The 2sσ level of CB¹⁰⁺ at R = 1.5 bohr

An electron in ℝ³ has H = −½Δ − 6/r_A − 5/r_B in atomic units, with A and B fixed 1.5 apart. In ξ = (r_A+r_B)/1.5 and η = (r_B−r_A)/1.5, 2sσ has axial angular momentum m = 0, one node in ξ and no node in η. We enclose the 2sσ eigenvalue E.

Bounds are rounded outwards (lower ones down, upper ones up). Gaps and percentages come from the printed numbers, unless stated otherwise.

At R = 0 the level is the 2s state of charge 11, at −121/8. At large R, 2sσ becomes A's n = 2 parabolic state with n₁ = 1, n₂ = 0, at −9/2.

With E = −(8/9)p², 2r_Ar_B(H−E) splits into
X = −∂(ξ²−1)∂ + p²(ξ²−1) − 16.5ξ on ξ > 1 and Y = −∂(1−η²)∂ + p²(1−η²) − 1.5η on |η| < 1.
Let α be X's second eigenvalue, and β Y's lowest. Both grow with p, and they cancel at the p of 2sσ. So any p and λ with α ≥ λ ≥ −β prove E ≥ −(8/9)p², and the reverse inequalities prove the reverse.

For a lower bound take p = 2.82 and λ = −3.3, and put ν = 16.5/2p = 275/94 and x = 5.64(ξ−1). Expand in Laguerre functions, f = e^(−x/2) Σ cₖLₖ(x). X is the diagonal 11.28(k+1/2) − ν(ν−1) − 16.5, plus D†D with D = x d/dx + x/2 − 181/94. D†D is a sum of squares that link neighbouring k. Dropping the squares that reach k ≥ 3 can only lower X + 3.3. It leaves a diagonal tail ≥ 20.6 and this form, exact in the proof and rounded here:
−13.19c₀² − 1.913c₁² + 9.367c₂² + (1.926c₀ + c₁)² + (0.9255c₁ + 2c₂)².
Gaussian elimination, here and below on the exact form, gives the pivots −9.49 (c₀), 0.334 (c₁), 3.12 (c₂). Each negative one counts an eigenvalue under λ, and with one negative pivot, α ≥ −3.3.

On series Σ (2l+1)uₗPₗ(η) of Legendre polynomials, Y − 3.3 has the form Σ [(2l+1)(l²+l−4.8)uₗ² + 1.5(l+1)(uₗ−uₗ₊₁)² + 7.9524(l+1)(l+2)(uₗ−uₗ₊₂)²/(2l+3)]. Dropping the squares that reach l ≥ 6 leaves a tail ≥ 37.2 and this symmetric 6×6 band matrix:
l | diagonal | to l+1 | to l+2 | pivot
0 | 2.002 | −1.5 | −5.302 | 2.00
1 | 5.643 | −3 | −9.543 | 4.52
2 | 32.43 | −4.5 | −13.63 | 7.63
3 | 88.11 | −6 | −17.67 | 19.5
4 | 163.9 | −7.5 | – | 56.2
5 | 302.4 | – | – | 252
With no negative pivot, β ≥ 3.3 and E ≥ −(8/9)(2.82)² ≥ −7.069.

For an upper bound keep every square, but set the coefficients with k ≥ 3 or l ≥ 6 to zero, which can only raise α and β. At p = 2.8, λ = −3.3 and ν = 165/56, X + 3.3 gives
−13.34c₀² − 2.135c₁² + 9.065c₂² + (1.946c₀ + c₁)² + (0.9464c₁ + 2c₂)² + (−0.05357c₂)²,
with pivots −9.55 (c₀), 0.158 (c₁), −9.67 (c₂), so α < −3.3. Y − 3.3 gives Σ [(2l+1)(l²+l−4.8)uₗ² + 1.5(l+1)(uₗ−uₗ₊₁)² + 7.84(l+1)(l+2)(uₗ−uₗ₊₂)²/(2l+3)], which is about −2.3 at (u₀, u₁, u₂, u₃, u₄, u₅) = (34, 17, 8, 2, 1, 0). So β < 3.3 and E < −6.968.

Keeping N Laguerre and L Legendre terms, and tuning p, gives these bounds on E. The spreads are the distances between the two bounds on α, and on β, at the true p.
N | L | α spread | β spread | lower | upper | gap/(−E) | time
0 | 0 | – | – | −11.1 | none | – | 5 ms
3 | 2 | 8×10⁻⁵ | 5 | −9.39 | −6.60 | 40% | 6 ms
3 | 4 | 8×10⁻⁵ | 0.5 | −7.28 | −7.01 | 3.8% | 6 ms
3 | 6 | 8×10⁻⁵ | 0.005 | −7.0282 | −7.0259 | 0.033% | 6 ms
3 | 8 | 8×10⁻⁵ | 1×10⁻⁵ | −7.026119 | −7.026077 | 0.00060% | 6 ms
4 | 10 | 9×10⁻⁷ | 8×10⁻⁹ | −7.02608840 | −7.02608798 | 6.0×10⁻⁶% | 7 ms
The first row, with no squares, solves 6p + 8.25/p − 68.0625/p² = 18. With long cuts but one whole group of squares omitted, the bound is −9.27 without p²(1−η²) (32% too low), −7.85 without D†D (12% too low) and −7.29 without 1.5(1−η) (3.8% too low).

Uncertified, the eigenfunctions of X and Y for 2sσ have ⟨ξ⟩ = 1.553, ⟨ξ²⟩ = 2.629, ⟨η⟩ = 0.766 and ⟨η²⟩ = 0.655. So ⟨1/r_A⟩ = (4/3)(1.553 + 0.766)/(2.629 − 0.655) = 1.57, ⟨1/r_B⟩ = (4/3)(1.553 − 0.766)/(2.629 − 0.655) = 0.532. Their unrounded values give ⟨−½Δ⟩ = 5.03 and, by the virial theorem, dE/dR = 1.3.

Changing the number of η nodes from 0, cuts that reach a gap of 0.01% before rounding give:
level | ξ, η nodes | p | N | L | E
2sσ | 1, 0 | 2.8 | 3 | 7 | [−7.0263, −7.0260]
3pσ | 1, 1 | 2.6 | 3 | 6 | [−6.0477, −6.0471]
4dσ | 1, 2 | 2.3 | 4 | 7 | [−4.5692, −4.5691]
5fσ | 1, 3 | 1.8 | 5 | 8 | [−3.0353, −3.0352]
6gσ | 1, 4 | 1.4 | 6 | 8 | [−1.8227, −1.8225]